Which empty orbitals to use in a restricted T2′ condition

Example 1: the molecule H₃NS (SMILES NS), in 6-31G

The molecule H₃NS (SMILES NS). Its nuclei are fixed at these points, in Å:
N 0.135 1.094 0
S −0.098 −0.609 0
H3 −0.294 1.499 −0.825
H4 −0.294 1.499 0.825
H5 1.205 −0.917 0
We keep 14 electrons in 22 localized RHF/6-31G orbitals, and freeze 12 core electrons. Filled in Hartree–Fock: 1 = sp(N), 2 = σ(N–S), 3 = σ(N–H3), 4 = σ(N–H4), 5 = sp(S), 6 = pz(S), 7 = σ(S–H5). Empty: 8 = σ*(N–S), 9 = σ*(N–H3), 10 = σ*(N–H4), 11 = σ*(S–H5). Outer (empty, and beyond the valence shells): 12–15 = s, px, py, pz on N; 16–19 = s, px, py, pz on S; 20 = s on H3; 21 = s on H4; 22 = s on H5.

H is the Hamiltonian in these orbitals, defined by its integrals rounded to doubles, and E₀ is its lowest singlet energy, in this finite basis and not the continuum. Energies are in millihartree, measured from the Hartree–Fock energy, rounded to −453.60556 hartree. Hartree–Fock means the solution that our iterations reach, which need not be the lowest. Bounds are proved, rounding errors included, and other numbers are only computed. The bounds are rounded outwards, and the windows between them come from the printed numbers. A solve can stop short of its optimum, usually by under 0.1 millihartree, so two solves of the same program can differ slightly.

A lower bound L comes from a semidefinite program that writes H − L as a sum of squares, plus terms that vanish at this electron number and spin. The P, Q and G conditions supply the squares O†O in which O is a sum of terms a_p a_q (P), of terms a†_p a†_q (Q), or of terms a†_p a_q and a constant (G). The T2′ condition supplies (C + u)†(C + u) + (C + v)(C + v)†, whose three-body parts cancel. Here C is a sum of cubic terms a†_p a_q a_r, and u and v are sums of single annihilators. We use the doublet part of T2′, in which C has spin ½ and is a sum of terms E_pq a_r, where E_pq = a†_p↑ a_q↑ + a†_p↓ a_q↓. The dual program minimizes the energy over one- and two-electron density matrices that give the vanishing terms a zero mean and no allowed square a negative one. No real state need have these relaxed density matrices. A square's mean is a quadratic form in its coefficients, so each condition says that this form's matrix has no negative eigenvalue. To write it, we normal-order the terms with respect to Hartree–Fock, and count distinct products of spin-orbital operators as orthonormal.

An upper bound comes from a trial state, for which we try two or more choices of orbitals and starting point, suggested by a rough solve with T2′, and keep the most promising. Apart from the bound, we compute the state's second-order perturbation correction, from a random sample of its terms if there are too many to sum.

A selected-CI trial state of about 1.7 million determinants in localized orbitals gives E₀ ≤ −189.9, and second-order perturbation theory would lower its energy by 0.34. P, Q and G give E₀ ≥ −241.4, so the window between the bounds is 51.5 wide.

The whole T2′ matrix has rows for 22³ = 10648 index triples pqr. To keep it small, we allow only the triples with all three indices among the 7 occupied orbitals and k of the 15 empty ones, with any u and v. Rotating the empty orbitals among themselves changes neither E₀ nor the bound from P, Q and G, but it does change this restricted bound. So we compare several ways to choose and order them. For each we list the first few by their main components, with their Fock energies and their occupations in the trial state, which has 0.190 electrons in all the empty orbitals. Then for each k we give the share of those electrons that the k orbitals hold, from their unrounded occupations, and the lowest and fifth-lowest eigenvalues of the restricted matrix at the relaxed density matrices of P, Q and G. These are in thousandths. A negative eigenvalue is a violation, and any above −0.05 is shown as 0.

Canonical orbitals diagonalize the spin-averaged Fock matrix, lowest first.
number | main components | Fock energy | occupation
1 | 0.71 σ*(N–S) + 0.35 σ*(S–H5) − 0.31 outer py(S) | 155 | 0.028
2 | 0.81 σ*(S–H5) − 0.35 outer s(H5) | 211 | 0.024
3 | 0.52 σ*(N–S) − 0.45 σ*(N–H4) − 0.45 σ*(N–H3) | 270 | 0.020
4 | 0.55 σ*(N–H3) − 0.55 σ*(N–H4) + 0.39 outer s(H4) | 290 | 0.015
5 | 0.90 outer px(S) + 0.25 outer s(H5) | 513 | 0.006
6 | 0.96 outer s(S) | 537 | 0.009
Restricted to the first k of these:
k | triples | share of the electrons | lowest eigenvalue | fifth | E₀ ≥ | gain
2 | 729 | 28% | −3.9 | −2.4 | −240.7 | 0.7
6 | 2197 | 54% | −9.7 | −6.1 | −234.6 | 6.8
7 | 2744 | 60% | −11.1 | −8.4 | −231.8 | 9.6
10 | 4913 | 78% | −18.8 | −13.0 | −219.4 | 22.0
12 | 6859 | 86% | −21.5 | −14.8 | −210.8 | 30.6

Exchange orbitals diagonalize the exchange operator of the occupied orbitals that aren't frozen, largest first.
number | main components | Fock energy | occupation
1 | 0.97 σ*(N–S) | 423 | 0.045
2 | 0.68 σ*(N–H3) − 0.68 σ*(N–H4) | 889 | 0.024
3 | 0.65 σ*(N–H4) + 0.65 σ*(N–H3) | 915 | 0.022
4 | 0.92 σ*(S–H5) + 0.27 outer s(H5) | 617 | 0.033
5 | 0.84 outer px(N) + 0.47 outer s(N) | 1025 | 0.016
6 | 0.86 outer pz(N) − 0.31 outer s(H3) + 0.31 outer s(H4) | 953 | 0.007
Restricted to the first k of these:
k | triples | share of the electrons | lowest eigenvalue | fifth | E₀ ≥ | gain
2 | 729 | 36% | −8.3 | −5.5 | −239.0 | 2.4
6 | 2197 | 77% | −17.7 | −11.7 | −224.0 | 17.4
7 | 2744 | 79% | −18.6 | −12.7 | −219.6 | 21.8
10 | 4913 | 92% | −21.6 | −15.0 | −206.6 | 34.8
12 | 6859 | 96% | −23.5 | −16.9 | −199.2 | 42.2

MP2 natural orbitals diagonalize the density matrix of MP2's double excitations, most occupied first.
number | main components | Fock energy | occupation
1 | 0.96 σ*(N–S) | 400 | 0.046
2 | 0.64 σ*(S–H5) + 0.60 outer px(N) + 0.29 σ*(N–H3) | 679 | 0.029
3 | 0.67 σ*(N–H3) − 0.67 σ*(N–H4) + 0.30 outer pz(N) | 708 | 0.026
4 | 0.63 σ*(S–H5) − 0.50 σ*(N–H4) − 0.50 σ*(N–H3) | 571 | 0.027
5 | 0.62 outer px(N) − 0.37 σ*(S–H5) + 0.36 outer s(N) | 823 | 0.018
6 | 0.97 outer pz(S) | 564 | 0.012
Restricted to the first k of these:
k | triples | share of the electrons | lowest eigenvalue | fifth | E₀ ≥ | gain
2 | 729 | 40% | −7.6 | −3.9 | −239.9 | 1.5
6 | 2197 | 83% | −17.2 | −12.1 | −223.9 | 17.5
7 | 2744 | 88% | −18.6 | −13.0 | −220.4 | 21.0
10 | 4913 | 95% | −22.8 | −15.9 | −206.8 | 34.6
12 | 6859 | 98% | −25.0 | −17.5 | −197.5 | 43.9

All triples give E₀ ≥ −191.5, a window of 1.6, which is a gain of 49.9. As shares of that gain:
k | share of the triples | best orbitals | worst
2 | 6.8% | exchange, 4.8% | canonical, 1.4%
6 | 21% | MP2 natural, 35% | canonical, 14%
7 | 26% | exchange, 44% | canonical, 19%
10 | 46% | exchange, 70% | canonical, 44%
12 | 64% | MP2 natural, 88% | canonical, 61%

Example 2: thiazyl fluoride with its N–S–F angle at 95°, in 6-31G

The definitions and methods carry over from above, with every symbol now referring to this example.

Thiazyl fluoride (FNS, SMILES N#SF), with its N–S–F angle set to 95°. Its nuclei are fixed at these points, in Å:
N 1.067 −0.655 0
S −0.337 −0.445 0
F −0.23 1.301 0
We keep 18 electrons in 24 localized RHF/6-31G orbitals, and freeze 14 core electrons. Filled in Hartree–Fock: 1 = sp(N), 2 = σ(N–S), 3 = πz(N–S), 4 = π(N–S), 5 = sp(S), 6 = σ(S–F), 7 = s(F), 8 = p(F), 9 = pz(F). Empty: 10 = πz*(N–S), 11 = σ*(N–S), 12 = σ*(N–S–F). Outer (empty, and beyond the valence shells): 13–16 = s, px, py, pz on N; 17–20 = s, px, py, pz on S; 21–24 = s, px, py, pz on F.

Energies are in millihartree, measured from the Hartree–Fock energy, rounded to −551.12489 hartree.

A selected-CI trial state of about 2 million determinants in localized orbitals gives E₀ ≤ −333.3, and second-order perturbation theory would lower its energy by 1.7. P, Q and G give E₀ ≥ −418.5, so the window between the bounds is 85.2 wide.

The whole T2′ matrix has rows for 24³ = 13824 index triples pqr. To keep it small, we allow only the triples with all three indices among the 9 occupied orbitals and k of the 15 empty ones, with any u and v. Rotating the empty orbitals among themselves changes neither E₀ nor the bound from P, Q and G, but it does change this restricted bound. So we compare several ways to choose and order them. For each we list the first few by their main components, with their Fock energies and their occupations in the trial state, which has 0.398 electrons in all the empty orbitals.

Canonical orbitals diagonalize the spin-averaged Fock matrix, lowest first.
number | main components | Fock energy | occupation
1 | 0.98 πz*(N–S) | 27 | 0.123
2 | 0.95 σ*(N–S–F) | 80 | 0.122
3 | 0.71 σ*(N–S) − 0.59 outer px(S) − 0.29 outer s(S) | 218 | 0.020
4 | 0.92 outer s(S) − 0.26 outer px(S) | 389 | 0.009
5 | 0.99 outer pz(S) | 440 | 0.007
6 | 0.94 outer py(S) | 464 | 0.011
Restricted to the first k of these:
k | triples | share of the electrons | lowest eigenvalue | fifth | E₀ ≥ | gain
2 | 1331 | 61% | −15.9 | −9.2 | −414.9 | 3.6
6 | 3375 | 73% | −25.8 | −16.5 | −400.7 | 17.8
7 | 4096 | 77% | −28.9 | −18.5 | −392.1 | 26.4
11 | 8000 | 88% | −34.3 | −24.4 | −365.4 | 53.1
13 | 10648 | 95% | −37.4 | −26.1 | −357.9 | 60.6

Exchange orbitals diagonalize the exchange operator of the occupied orbitals that aren't frozen, largest first.
number | main components | Fock energy | occupation
1 | 0.91 σ*(N–S–F) + 0.36 outer py(F) | 461 | 0.119
2 | 0.92 πz*(N–S) − 0.35 outer pz(F) | 343 | 0.118
3 | 0.89 σ*(N–S) − 0.35 outer px(F) | 715 | 0.037
4 | 0.93 outer s(F) | 1791 | 0.010
5 | 0.87 outer px(F) + 0.28 σ*(N–S) | 1406 | 0.016
6 | 0.93 outer pz(F) + 0.33 πz*(N–S) | 1345 | 0.025
Restricted to the first k of these:
k | triples | share of the electrons | lowest eigenvalue | fifth | E₀ ≥ | gain
2 | 1331 | 60% | −14.6 | −7.7 | −415.3 | 3.2
6 | 3375 | 82% | −23.4 | −15.4 | −394.5 | 24.0
7 | 4096 | 86% | −26.3 | −16.9 | −385.1 | 33.4
11 | 8000 | 94% | −32.8 | −23.0 | −357.4 | 61.1
13 | 10648 | 97% | −36.2 | −25.1 | −347.2 | 71.3

Bare-core orbitals diagonalize the one-electron Hamiltonian in the field of just the nuclei and any frozen core, lowest first.
number | main components | Fock energy | occupation
1 | 0.84 σ*(N–S–F) + 0.45 outer py(F) | 640 | 0.103
2 | 0.91 πz*(N–S) − 0.31 outer pz(N) − 0.25 outer pz(F) | 370 | 0.116
3 | 0.84 σ*(N–S) − 0.43 outer px(F) | 786 | 0.038
4 | 0.72 outer px(F) + 0.41 outer s(F) + 0.34 σ*(N–S) | 1349 | 0.016
5 | 0.96 outer pz(F) | 1428 | 0.019
6 | 0.73 outer s(F) − 0.45 outer px(F) + 0.35 outer py(S) | 1483 | 0.017
Restricted to the first k of these:
k | triples | share of the electrons | lowest eigenvalue | fifth | E₀ ≥ | gain
2 | 1331 | 55% | −12.0 | −6.1 | −415.7 | 2.8
6 | 3375 | 77% | −21.7 | −13.3 | −397.0 | 21.5
7 | 4096 | 83% | −25.4 | −15.7 | −386.1 | 32.4
11 | 8000 | 91% | −31.9 | −22.7 | −362.9 | 55.6
13 | 10648 | 96% | −35.9 | −24.7 | −348.7 | 69.8

The trial state's natural orbitals diagonalize its density matrix, most occupied first.
number | main components | Fock energy | occupation
1 | 0.99 σ*(N–S–F) | 154 | 0.136
2 | πz*(N–S) | 89 | 0.132
3 | 0.96 σ*(N–S) | 556 | 0.036
4 | 0.80 outer px(F) + 0.30 outer px(S) + 0.30 outer s(N) | 1219 | 0.017
5 | 0.96 outer pz(F) + 0.26 outer pz(S) | 1441 | 0.015
6 | 0.51 outer py(N) − 0.48 outer s(N) + 0.43 outer py(F) | 1004 | 0.013
Restricted to the first k of these:
k | triples | share of the electrons | lowest eigenvalue | fifth | E₀ ≥ | gain
2 | 1331 | 67% | −19.2 | −11.5 | −413.6 | 4.9
6 | 3375 | 88% | −29.4 | −18.8 | −396.8 | 21.7
7 | 4096 | 91% | −31.3 | −20.5 | −390.9 | 27.6
11 | 8000 | 98% | −36.6 | −24.5 | −359.5 | 59.0
13 | 10648 | 99% | −39.2 | −26.5 | −347.9 | 70.6

Excess orbitals diagonalize the relaxed density matrix of P, Q and G minus the trial state's, largest first.
number | main components | Fock energy | occupation
1 | πz*(N–S) | 48 | 0.130
2 | 0.99 σ*(N–S–F) | 100 | 0.132
3 | 0.67 σ*(N–S) − 0.56 outer s(S) − 0.30 outer s(N) | 387 | 0.021
4 | 0.71 outer s(S) + 0.61 σ*(N–S) | 417 | 0.018
5 | 0.88 outer py(S) + 0.32 outer py(N) + 0.28 outer s(F) | 617 | 0.009
6 | 0.91 outer pz(S) + 0.34 outer pz(N) | 528 | 0.007
Restricted to the first k of these:
k | triples | share of the electrons | lowest eigenvalue | fifth | E₀ ≥ | gain
2 | 1331 | 66% | −18.6 | −11.2 | −413.9 | 4.6
6 | 3375 | 80% | −28.8 | −18.8 | −397.5 | 21.0
7 | 4096 | 82% | −31.1 | −20.0 | −391.5 | 27.0
11 | 8000 | 92% | −36.2 | −24.5 | −370.0 | 48.5
13 | 10648 | 97% | −39.3 | −26.3 | −356.5 | 62.0

All triples give E₀ ≥ −338.7, a window of 5.4, which is a gain of 79.8. As shares of that gain:
k | share of the triples | best orbitals | worst
2 | 9.6% | the trial state's natural, 6.1% | bare-core, 3.5%
6 | 24% | exchange, 30% | canonical, 22%
7 | 30% | exchange, 42% | canonical, 33%
11 | 58% | exchange, 77% | excess, 61%
13 | 77% | exchange, 89% | canonical, 76%

Example 3: Ti(NH)₂ with its Ti–N4 bond stretched to 4.20 Å (singlet), in 6-31G

The definitions and methods carry over from above, with every symbol now referring to this example.

Ti(NH)₂, linear at the metal, with its Ti–N4 bond stretched from 1.70 to 4.20 Å. Its nuclei are fixed at these points, in Å:
Ti 0 0 0.526
N2 0 0 2.226
H3 0 0 3.246
N4 0 0 −3.674
H5 0 0 −4.694
We keep 16 electrons in 38 localized RHF/6-31G orbitals, and freeze 22 core electrons. Filled in Hartree–Fock: 1 = σ(Ti–N2), 2 = πy(Ti–N2), 3 = πx(Ti–N2), 4 = πy(Ti–N4), 5 = πx(Ti–N4), 6 = σ(N2–H3), 7 = sp(N4), 8 = σ(N4–H5). Empty: 9 = sd(Ti), 10 = dxy(Ti), 11 = dx²−y²(Ti), 12 = σ*(Ti–N2), 13 = πy*(N2–Ti–N4), 14 = πx*(N2–Ti–N4), 15 = σ*(N2–H3), 16 = σ*(N4–H5). Outer (empty, and beyond the valence shells): 17–28 = s, px, py, pz, px′, py′, pz′, dxy, dyz, dz², dxz, dx²−y² on Ti; 29–32 = s, px, py, pz on N2; 33 = s on H3; 34–37 = s, px, py, pz on N4; 38 = s on H5.

Energies are in millihartree, measured from the Hartree–Fock energy, rounded to −957.78307 hartree.

A selected-CI trial state of about 2 million determinants in natural orbitals gives E₀ ≤ −732.7, and second-order perturbation theory would lower its energy by 5.3. P, Q and G give E₀ ≥ −828.4, so the window between the bounds is 95.7 wide.

The whole T2′ matrix has rows for 38³ = 54872 index triples pqr. To keep it small, we allow only the triples with all three indices among the 8 occupied orbitals and k of the 30 empty ones, with any u and v. Rotating the empty orbitals among themselves changes neither E₀ nor the bound from P, Q and G, but it does change this restricted bound. So we compare several ways to choose and order them. For each we list the first few by their main components, with their Fock energies and their occupations in the trial state, which has 3.064 electrons in all the empty orbitals.

Canonical orbitals diagonalize the spin-averaged Fock matrix, lowest first.
number | main components | Fock energy | occupation
1 | 0.94 sd(Ti) + 0.28 σ*(Ti–N2) | −52 | 0.967
2 | 0.86 πy*(N2–Ti–N4) + 0.44 outer py(Ti) | −39 | 0.387
3 | 0.86 πx*(N2–Ti–N4) + 0.44 outer px(Ti) | −39 | 0.387
4 | dxy(Ti) | 51 | 0.001
5 | dx²−y²(Ti) | 51 | 0.984
6 | 0.58 outer pz(Ti) + 0.52 outer pz′(Ti) − 0.51 σ*(Ti–N2) | 58 | 0.027
7 | 0.72 outer px′(Ti) + 0.55 outer px(Ti) − 0.43 πx*(N2–Ti–N4) | 67 | 0.038
8 | 0.72 outer py′(Ti) + 0.55 outer py(Ti) − 0.43 πy*(N2–Ti–N4) | 67 | 0.038
Restricted to the first k of these:
k | triples | share of the electrons | lowest eigenvalue | fifth | E₀ ≥ | gain
3 | 1331 | 57% | −17.6 | −4.4 | −828.0 | 0.4
8 | 4096 | 92% | −34.7 | −14.1 | −825.5 | 2.9
14 | 10648 | 95% | −48.0 | −23.6 | −816.9 | 11.5
20 | 21952 | 97% | −54.7 | −33.3 | −800.4 | 28.0
25 | 35937 | 99% | −58.3 | −35.8 | −787.7 | 40.7

Exchange orbitals diagonalize the exchange operator of the occupied orbitals that aren't frozen, largest first.
number | main components | Fock energy | occupation
1 | 0.95 πx*(N2–Ti–N4) | 169 | 0.324
2 | 0.95 πy*(N2–Ti–N4) | 169 | 0.324
3 | 0.93 σ*(N4–H5) + 0.30 outer s(H5) | 965 | 0.028
4 | 0.93 σ*(N2–H3) + 0.29 outer s(H3) | 892 | 0.025
5 | 0.60 σ*(Ti–N2) + 0.58 outer s(N2) − 0.45 outer pz(N2) | 997 | 0.038
6 | 0.66 outer px(N2) + 0.51 outer px(Ti) + 0.50 outer px(N4) | 704 | 0.067
7 | 0.66 outer py(N2) + 0.51 outer py(Ti) + 0.50 outer py(N4) | 704 | 0.067
8 | 0.85 outer s(N4) + 0.46 outer pz(N4) | 1139 | 0.032
Restricted to the first k of these:
k | triples | share of the electrons | lowest eigenvalue | fifth | E₀ ≥ | gain
3 | 1331 | 22% | −6.8 | −4.6 | −826.3 | 2.1
8 | 4096 | 30% | −15.9 | −11.0 | −814.4 | 14.0
14 | 10648 | 33% | −21.2 | −14.4 | −794.9 | 33.5
20 | 21952 | 55% | −32.8 | −25.5 | −775.1 | 53.3
25 | 35937 | 97% | −53.8 | −37.4 | −758.1 | 70.3

Bare-core orbitals diagonalize the one-electron Hamiltonian in the field of just the nuclei and any frozen core, lowest first.
number | main components | Fock energy | occupation
1 | 0.92 πy*(N2–Ti–N4) − 0.33 outer py(N2) | 280 | 0.227
2 | 0.92 πx*(N2–Ti–N4) − 0.33 outer px(N2) | 280 | 0.227
3 | 0.77 σ*(Ti–N2) + 0.42 σ*(N2–H3) − 0.32 outer pz(N2) | 600 | 0.040
4 | 0.96 dxy(Ti) − 0.26 outer dxy(Ti) | 157 | 0.001
5 | 0.96 dx²−y²(Ti) − 0.26 outer dx²−y²(Ti) | 157 | 0.936
6 | 0.80 σ*(N2–H3) − 0.40 σ*(Ti–N2) + 0.32 sd(Ti) | 579 | 0.059
7 | 0.70 outer px(N2) + 0.48 outer px(Ti) + 0.43 outer px(N4) | 660 | 0.140
8 | 0.70 outer py(N2) + 0.48 outer py(Ti) + 0.43 outer py(N4) | 660 | 0.140
Restricted to the first k of these:
k | triples | share of the electrons | lowest eigenvalue | fifth | E₀ ≥ | gain
3 | 1331 | 16% | −4.9 | −2.7 | −828.3 | 0.1
8 | 4096 | 58% | −17.7 | −12.2 | −820.6 | 7.8
14 | 10648 | 80% | −30.7 | −23.1 | −790.8 | 37.6
20 | 21952 | 91% | −43.0 | −32.5 | −771.8 | 56.6
25 | 35937 | 94% | −46.9 | −36.7 | −759.6 | 68.8

Relaxed natural orbitals diagonalize the relaxed density matrix of P, Q and G, most occupied first.
number | main components | Fock energy | occupation
1 | 0.98 sd(Ti) | −46 | 0.966
2 | 0.89 πx*(N2–Ti–N4) + 0.38 outer px(Ti) | −15 | 0.398
3 | 0.89 πy*(N2–Ti–N4) + 0.38 outer py(Ti) | −15 | 0.398
4 | dx²−y²(Ti) | 60 | 0.993
5 | dxy(Ti) | 60 | 0.001
6 | 0.77 outer py(Ti) − 0.45 πy*(N2–Ti–N4) + 0.32 outer py(N2) | 218 | 0.058
7 | 0.77 outer px(Ti) − 0.45 πx*(N2–Ti–N4) + 0.32 outer px(N2) | 218 | 0.058
8 | 0.94 σ*(Ti–N2) | 188 | 0.051
Restricted to the first k of these:
k | triples | share of the electrons | lowest eigenvalue | fifth | E₀ ≥ | gain
3 | 1331 | 57% | −21.2 | −4.5 | −828.0 | 0.4
8 | 4096 | 95% | −46.3 | −22.0 | −820.5 | 7.9
14 | 10648 | 99% | −56.1 | −31.9 | −794.6 | 33.8
20 | 21952 | 100% | −59.6 | −38.6 | −767.5 | 60.9
25 | 35937 | 100% | −61.0 | −39.8 | −756.9 | 71.5

Excess orbitals diagonalize the relaxed density matrix of P, Q and G minus the trial state's, largest first.
number | main components | Fock energy | occupation
1 | dxy(Ti) | 60 | 0.001
2 | 0.89 sd(Ti) − 0.33 σ*(Ti–N2) | 17 | 0.447
3 | 0.97 πy*(N2–Ti–N4) | 17 | 0.300
4 | 0.97 πx*(N2–Ti–N4) | 17 | 0.300
5 | 0.58 σ*(N2–H3) − 0.57 σ*(Ti–N2) − 0.48 outer pz(Ti) | 382 | 0.030
6 | 0.89 outer py(Ti) + 0.37 outer py(N2) | 239 | 0.081
7 | 0.89 outer px(Ti) + 0.37 outer px(N2) | 239 | 0.081
8 | 0.92 σ*(N4–H5) | 543 | 0.025
Restricted to the first k of these:
k | triples | share of the electrons | lowest eigenvalue | fifth | E₀ ≥ | gain
3 | 1331 | 24% | −5.6 | −2.1 | −828.4 | 0.0
8 | 4096 | 41% | −19.8 | −15.7 | −821.3 | 7.1
14 | 10648 | 43% | −27.6 | −20.9 | −804.6 | 23.8
20 | 21952 | 45% | −33.1 | −23.5 | −789.3 | 39.1
25 | 35937 | 45% | −34.8 | −24.7 | −779.7 | 48.7

All triples give E₀ ≥ −750.0, a window of 17.3, which is a gain of 78.4. As shares of that gain:
k | share of the triples | best orbitals | worst
3 | 2.4% | exchange, 2.7% | excess, 0.0%
8 | 7.5% | exchange, 18% | canonical, 3.7%
14 | 19% | bare-core, 48% | canonical, 15%
20 | 40% | relaxed natural, 78% | canonical, 36%
25 | 65% | relaxed natural, 91% | canonical, 52%